Ternary alloy on the stacked kagome lattice: how to share the energy among clusters

The infinite stacked kagome lattice consists of the integer points (x, y, z) with x and y not both even, with metric R² = x² + xy + y² + z². Each site holds an atom X, Y or Z. An X or Y has the energy −μ, and a pair of them has V, labelled by its symmetry class and species. Z has no energy.

class | R² | example | pairs per site
1 | 1 | (1,0,0) to (0,1,0), Δz = 0 | 2
1′ | 1 | (1,0,0) to (1,0,1), Δz = ±1 | 1

Bound the ground-state energy per site, E₀, for (V₁_XX, V₁_YY, V₁_XY, V₁′_XX, V₁′_YY, V₁′_XY, μ_X, μ_Y) = (4, 3, 1, −1, 4, −4, 4, 5), (6, −2, 3, 6, 5, −5, 13, 4) and (3, 1, 1, 1, 3, 3, 4, 3).

With θ and P the fractions of sites and of ordered pairs that hold those species, the energy per site is E = 2V₁_XX P₁_XX + 2V₁_YY P₁_YY + 4V₁_XY P₁_XY + V₁′_XX P₁′_XX + V₁′_YY P₁′_YY + 2V₁′_XY P₁′_XY − μ_X θ_X − μ_Y θ_Y. If a cluster's energy ε averages to E over its symmetry images, then E₀ ≥ min ε. Equal shares divide each coefficient by the number of such terms in the cluster. Optimized shares, from a linear program, move weight between terms that are congruent under the lattice's symmetries. Consistent marginals also allow differences of congruent products that are not in H, which average to zero too. Every bound is checked exactly on all states. The clusters need not be nested, and a site's letter also stands for its value.

sites | cluster | terms in θ_X, θ_Y, P₁_XX, P₁_YY, P₁_XY, P₁′_XX, P₁′_YY, P₁′_XY | states up to symmetry
4 | a (1,0,0), b (0,1,0), c (1,0,1), d (0,1,1) | 4, 4, 2, 2, 4, 2, 2, 4 | 27
6 | a (1,0,0), b (0,1,0), c (1,1,0), d (1,0,1), e (0,1,1), f (1,1,1) | 6, 6, 6, 6, 12, 3, 3, 6 | 92
7 | a (1,0,0), b (0,1,0), c (1,0,1), d (0,1,1), e (1,1,1), f (1,0,2), g (0,1,2) | 7, 7, 5, 5, 10, 4, 4, 8 | 648

The 4-site cluster can be checked by hand. The table below lists its states up to symmetry, with their sums of the terms in θ_X, θ_Y, P₁_XX, P₁_YY, P₁_XY, P₁′_XX, P₁′_YY, P₁′_XY, and their energies.
For (4, 3, 1, −1, 4, −4, 4, 5), equal shares for (θ_X, θ_Y, P₁_XX, P₁_YY, P₁_XY, P₁′_XX, P₁′_YY, P₁′_XY) are (−1, −5/4, 4, 3, 1, −1/2, 2, −2), which gives ε₁ ≥ −13/2.
For (6, −2, 3, 6, 5, −5, 13, 4), equal shares are (−13/4, −1, 6, −2, 3, 3, 5/2, −5/2), which gives ε₂ ≥ −39/4.
For (3, 1, 1, 1, 3, 3, 4, 3), equal shares are (−1, −3/4, 3, 1, 1, 1/2, 3/2, 3/2), which gives ε₃ ≥ −2.

abcd | sums of its terms | 4ε₁ | 4ε₂ | 4ε₃
ZZZZ | 0, 0, 0, 0, 0, 0, 0, 0 | 0 | 0 | 0
ZZZX | 1, 0, 0, 0, 0, 0, 0, 0 | −4 | −13 | −4
ZZZY | 0, 1, 0, 0, 0, 0, 0, 0 | −5 | −4 | −3
ZZXX | 2, 0, 1, 0, 0, 0, 0, 0 | 8 | −2 | 4
ZZXY | 1, 1, 0, 0, 1, 0, 0, 0 | −5 | −5 | −3
ZZYY | 0, 2, 0, 1, 0, 0, 0, 0 | 2 | −16 | −2
ZXZX | 2, 0, 0, 0, 0, 1, 0, 0 | −10 | −14 | −6
ZXZY | 1, 1, 0, 0, 0, 0, 0, 1 | −17 | −27 | −1
ZXXZ | 2, 0, 0, 0, 0, 0, 0, 0 | −8 | −26 | −8
ZXXX | 3, 0, 1, 0, 0, 1, 0, 0 | 2 | −3 | 2
ZXXY | 2, 1, 0, 0, 1, 0, 0, 1 | −17 | −28 | −1
ZXYZ | 1, 1, 0, 0, 0, 0, 0, 0 | −9 | −17 | −7
ZXYX | 2, 1, 0, 0, 1, 1, 0, 0 | −11 | −6 | −5
ZXYY | 1, 2, 0, 1, 0, 0, 0, 1 | −10 | −39 | 0
ZYZY | 0, 2, 0, 0, 0, 0, 1, 0 | −2 | 2 | 0
ZYXX | 2, 1, 1, 0, 0, 0, 0, 1 | −5 | −16 | 7
ZYXY | 1, 2, 0, 0, 1, 0, 1, 0 | −2 | 1 | 0
ZYYZ | 0, 2, 0, 0, 0, 0, 0, 0 | −10 | −8 | −6
ZYYX | 1, 2, 0, 0, 1, 0, 0, 1 | −18 | −19 | 0
ZYYY | 0, 3, 0, 1, 0, 0, 1, 0 | 5 | −10 | 1
XXXX | 4, 0, 2, 0, 0, 2, 0, 0 | 12 | 20 | 12
XXXY | 3, 1, 1, 0, 1, 1, 0, 1 | −7 | −5 | 9
XXYY | 2, 2, 1, 1, 0, 0, 0, 2 | −6 | −38 | 14
XYXY | 2, 2, 0, 0, 2, 1, 1, 0 | −4 | 12 | 2
XYYX | 2, 2, 0, 0, 2, 0, 0, 2 | −26 | −30 | 6
XYYY | 1, 3, 0, 1, 1, 0, 1, 1 | −3 | −21 | 7
YYYY | 0, 4, 0, 2, 0, 0, 2, 0 | 20 | −12 | 8

For (4, 3, 1, −1, 4, −4, 4, 5), take species Y at (0,1,0), (1,1,1); species X at (1,1,0), (0,1,1); otherwise species Z, with periods (2,0,0), (0,2,0), (0,0,2) (6-site cell). Its moments (θ_X, θ_Y, P₁_XX, P₁_YY, P₁_XY, P₁′_XX, P₁′_YY, P₁′_XY) are (1/3, 1/3, 0, 0, 1/6, 0, 0, 1/3), so E₀ ≤ −5. The table gives a lowest state of each cluster under equal shares, and its lower bounds. Gaps, in brackets, are relative to the ordering energy (a uniformly random configuration’s energy minus this one’s), −14/9 + 5 = 31/9. Consistent marginals gain nothing over optimized shares on these clusters. An entry “same” repeats the bound to its left.

sites | lowest state | equal | optimized
4 | XYYX | −13/2 (44%) | same
6 | ZXYZYX | −5 | same
7 | XYYXZXY | −233/35 (48%) | −5

So E₀ = −5. On 7 sites equal shares pick XYYXZXY, which, averaged over the cluster's symmetries, gives ⟨cˣeʸ⟩ = 0 but ⟨aʸbˣ⟩ = 1/2 (aˣ is 1 if a holds X, and otherwise 0), although these are congruent.

For (6, −2, 3, 6, 5, −5, 13, 4), take species Z at (1,0,0); species X at (0,1,0), (1,1,0); otherwise species Y, with periods (2,0,0), (0,2,0), (0,0,2) (6-site cell). Its moments are (1/3, 1/2, 1/6, 1/2, 0, 0, 0, 1/3), so E₀ ≤ −29/3. Gaps, in brackets, are relative to the ordering energy, −10/3 + 29/3 = 19/3. Consistent marginals gain nothing over optimized shares on these clusters.

sites | lowest state | equal | optimized
4 | ZXYY | −39/4 (1.3%) | same
6 | ZXXYYY | −29/3 | same
7 | XXYYYXX | −411/35 (33%) | −29/3

So E₀ = −29/3. On 7 sites equal shares pick XXYYYXX, which gives ⟨eˣ⟩ = 0 but ⟨aˣ⟩ = 1.

For (3, 1, 1, 1, 3, 3, 4, 3), take species Y at (1,0,0); species X at (0,1,0), (1,1,1); otherwise species Z, with periods (2,0,0), (0,2,0), (0,0,2) (6-site cell). Its moments are (1/3, 1/6, 0, 0, 1/12, 0, 0, 0), so E₀ ≤ −3/2. Gaps, in brackets, are relative to the ordering energy, 1/9 + 3/2 = 29/18. Consistent marginals gain nothing over optimized shares on these clusters.

sites | lowest state | equal | optimized
4 | ZXXZ | −2 (31%) | same
6 | ZZXXYZ | −3/2 | same
7 | XYZZXXY | −62/35 (17%) | −3/2

So E₀ = −3/2. On 7 sites equal shares pick XYZZXXY, which gives ⟨cˣ⟩ = 0 but ⟨aˣ⟩ = 1/2.

The linear programs for the two largest clusters took 0.05 s on 6 sites and 0.3 s on 7 sites.